Delsarte–Yudin bounds for 11 particles on a circle with the soft-core repulsion 1/(1 + (r/0.8)³)

N = 11 classical particles lie on the unit circle in ℝ², and r is the chord between two. The energy E sums 1/(1 + (r/0.8)³) over all 55 pairs, and E₀ is its minimum. Particles may coincide.

Bounds, including those on the energy's second difference in N, are rounded outwards (lower ones down, upper ones up). Gaps and the slack on the trial come from the printed bounds.

Write 1/(1 + (r/0.8)³) as f(t), with t = x·y = 1 − r²/2. For a pair at the angle θ put P_k(t) = cos kθ. By the addition theorem, each structure factor S_k = 1 + (2/11) Σ_pairs P_k(t) is a sum of squares. For h = Σ c_k P_k,
E = 60.5 c₀ − 5.5 h(1) + Σ_pairs (f − h) + 5.5 Σ_(k≥1) c_k S_k,
so E₀ ≥ 60.5 c₀ − 5.5 h(1) if h ≤ f and c₁, c₂, … ≥ 0. Numerically f = 0.328 + 0.407 P₁ + 0.198 P₂ + 0.0769 P₃ + 0.0193 P₄ − 0.00253 P₅ − 0.00792 P₆ − 0.00717 P₇ + … The negative P₅ term rules out h = f.

Linear programs find h, and interval arithmetic proves h ≤ f. The dual optimum (uncertified) gives a particle w partners at each contact point t, and its first negative S_k shows the least degree worth trying next.
degree | t (w) with w ≥ 0.01 | f(t) | lower bound | next S_k ≤ −0.002 (k ≤ 30) | seconds
1 | −0.1 (10) | 0.136 | 7.45 | S₂ = −8.8 | 0.04
2 | −1 (3.5), 0.389 (6.5) | 0.06, 0.275 | 10.95 | S₃ = −8.6 | 0.04
3 | −0.727 (5.3), 0.602 (4.7) | 0.074, 0.419 | 13.013 | S₄ = −8.3 | 0.02
4 | −1 (2), −0.427 (3.9), 0.585 (3.5), 1 (0.59) | 0.06, 0.096, 0.404, 1 | 13.790 | S₅ = −3.5 | 0.03
5 | −0.999 (1.8), −0.499 (3.7), 0.5 (3.7), 1 (0.83) | 0.06, 0.09, 0.339, 1 | 13.827 | S₈ = −0.11 | 0.04
8 | −1 (1.8), −0.5 (3.7), 0.5 (3.7), 1 (0.83) | 0.06, 0.09, 0.339, 1 | 13.827 | – | 0.04

The best of 300 descents puts the particles on 6 sites, to within r = 0.02: 5 sites holding 2 and 1 site holding 1. Pairs of sites lie at t = −1 (×1), −0.968 (×2), −0.638 (×3), −0.426 (×2), −0.185 (×1), 0.425 (×2), 0.426 (×2), 0.638 (×2). Its S_k start 0.0020, 0.0077, 0.035, 0.20, 2.7, 6.8, 0.94. Its verified energy gives 13.827 ≤ E₀ ≤ 13.956. Random positions average 18.040, so the correlation energy (the amount that the upper bound saves) is 4.084. Relative to the correlation energy, the gap is 159% at degree 1, 74% at 2, 23% at 3, 4.1% at 4, 3.2% at 5 and 3.2% at 8.

A short certificate is exactly
h = 0.31939 + 0.393 P₁ + 0.1896 P₂ + 0.0737 P₃ + 0.021 P₄ + 0.0032 P₅,
with h ≤ f proved on 24 subintervals. It has h(1) = 0.99989 against f(1) = 1, so E₀ ≥ 13.823. Its slack on the trial is 0.133. From unrounded values, the S_k supply 74.1% of that, including S₁ (3.3%), S₂ (6.1%), S₃ (10.9%), S₄ (17.2%) and S₅ (36.6%). The table shares out the rest, assigning the trial's pairs to the nearest local minimum of f − h.
t | P₁, P₂, P₃, P₄, P₅ | f | h | pairs | share of slack
−1 | −1, 1, −1, 1, −1 | 0.06015 | 0.06009 | 10 | 0.6%
−0.491 | −0.491, −0.518, 1, −0.464, −0.544 | 0.09044 | 0.09043 | 20 | 4.5%
0.501 | 0.501, −0.498, −1, −0.504, 0.495 | 0.33930 | 0.33916 | 20 | 20.4%
1 | 1, 1, 1, 1, 1 | 1.00000 | 0.99989 | 5 | 0.4%

The same h gives E₀ ≥ 0.159695N² − 0.499945N for every N.
N | lower | trial's sites × occupancy | upper
9 | 8.435 | 9×1 | 8.659
10 | 10.970 | 5×2 | 11.178
11 | 13.823 | 5×2 + 1×1 | 13.956
12 | 16.99674 | 6×2 | 17.00150
13 | 20.489 | 6×2 + 1×1 | 20.622
With the best bounds for 11, this puts E₀(12) − 2E₀(11) + E₀(10) between 0.05 and 0.53.

Must particles come close? If all pairs have r ≥ r₀, h ≤ f is only needed there, and degree 30 gives E ≥ 13.841 for r₀ = 0.05, E ≥ 13.878 for r₀ = 0.1 and E ≥ 13.993 for r₀ = 0.2. The last exceeds the upper bound, so every ground state has a pair with r < 0.2.